Random pinning in a harmonic sodalite net: the zero-point energy

Atoms of mass 1 on the infinite sodalite net (the corners and edges of space-filling truncated octahedra) have one displacement x each. A site has 4 neighbours. A bond costs ½K(x_i − x_j)², with K = 1, and each site has a tether 2x². Independently, with probability 1/3, each tether has its stiffness multiplied by 9.
Bound the quantum ground-state energy per atom, e, with ħ = 1.

Bounds and ranges, including those in percent, are rounded outwards (lower ends down, upper ends up). Gaps and other percentages come from the printed bounds.

Let ξ = 1 or 9 be the factor on a tether's stiffness, so that ξ_k = ⟨ξᵏ⟩ = 11/3, 83/3, 731/3, 6563/3. With D the force-constant matrix in mass-weighted coordinates, e = ½ tr √D per atom. This is 1.402694 to 1.402695 if every ξ = 1, and 3.161287 to 3.161288 if every ξ = 9. It is jointly concave in the ξ's and, as a trace norm, jointly convex in their square roots. By Jensen's inequality, the uniform crystal with ξ = 11/3 gives e ≤ 2.158, and that with ξ = 25/9 = ⟨√ξ⟩² gives e ≥ 1.939. Raising one ξ lowers D^(−1/2), and with it the slope of e in any other, so e is also concave in the probability. Two pure domains thus give e ≥ 2/3 × 1.402694 + 1/3 × 3.161287 ≥ 1.988.

At most μ₀ = 1 mode per atom can have ω > 0. The moments μ_k = tr Dᵏ per atom are sums over closed walks on the atoms. Staying has the weight (4 + 4ξ)/m, and stepping along a bond −K/m. Using one tether j times brings a factor ξ_j:
μ₁ = 4 + 4ξ₁ = 56/3
μ₂ = 20 + 32ξ₁ + 16ξ₂ = 580
μ₃ = 112 + 240ξ₁ + 192ξ₂ + 64ξ₃ = 65696/3
μ₄ = 672 + 1792ξ₁ + 1792ξ₂ + 128ξ₁² + 1024ξ₃ + 256ξ₄ = 7812896/9

Now 2e sums ω over the modes, and μ_k sums ω²ᵏ. By Hölder's inequality, e ≤ ½√(μ₀μ₁) ≤ 2.1603 and e ≥ ½√(μ₁³/μ₂) ≥ 1.6743. Polynomials that are nonnegative for ω ≥ 0 and have no odd power beyond ω, summed over the modes, do better:
(ω − 3)²(ω − 6)²(ω² + 18ω + 99) = ω⁶ − 108ω⁴ + 6075ω² − 26244ω + 32076 ≥ 0, so 52488e ≤ 32076μ₀ + 6075μ₁ − 108μ₂ + μ₃, or e ≤ 1.9955.
ω(ω − 3)²(ω − 6)²(11ω³ + 198ω² + 1251ω + 2916) = 11ω⁸ − 1026ω⁶ + 33291ω⁴ − 539460ω² + 944784ω ≥ 0, so 1889568e ≥ 539460μ₁ − 33291μ₂ + 1026μ₃ − 11μ₄, or e ≥ 1.9475.

Such polynomials with n double roots need the moments up to μ_2n, and the best roots are Gauss nodes. The moments are exact, from an expansion in the fluctuations of ξ with the listed number of terms.
n | μ_2n/μ_(2n−1) | terms | e ≥ | e ≤ | gap/upper bound | seconds from n − 1 to n
2 | 39.6 | 24 | 1.9795 | 1.9927 | 0.66% | 0.001
3 | 40.2 | 84 | 1.9858 | 1.9909 | 0.26% | 0.001
4 | 40.3 | 276 | 1.990124 | 1.990374 | 0.013% | 0.002
5 | 40.4 | 884 | 1.990249 | 1.990356 | 0.0054% | 0.004
6 | 40.4 | 2786 | 1.990344 | 1.990351 | 0.00035% | 0.01
In all, 1.990344 ≤ e ≤ 1.990351.

The random mixture lies 0.072% to 0.074% above two pure domains. At other probabilities, with n = 11:
probability | μ₁ | μ₂ | e ≥ | e ≤ | excess over domains
0.1 | 11.2 | 221.6 | 1.579151 | 1.579152 | 0.037% to 0.038%
0.25 | 16 | 452 | 1.843577 | 1.843578 | 0.066% to 0.068%
0.5 | 24 | 836 | 2.283618 | 2.283619 | 0.071% to 0.072%
0.75 | 32 | 1220 | 2.722846 | 2.722847 | 0.044% to 0.045%
0.9 | 36.8 | 1450.4 | 2.986004 | 2.986005 | 0.019% to 0.020%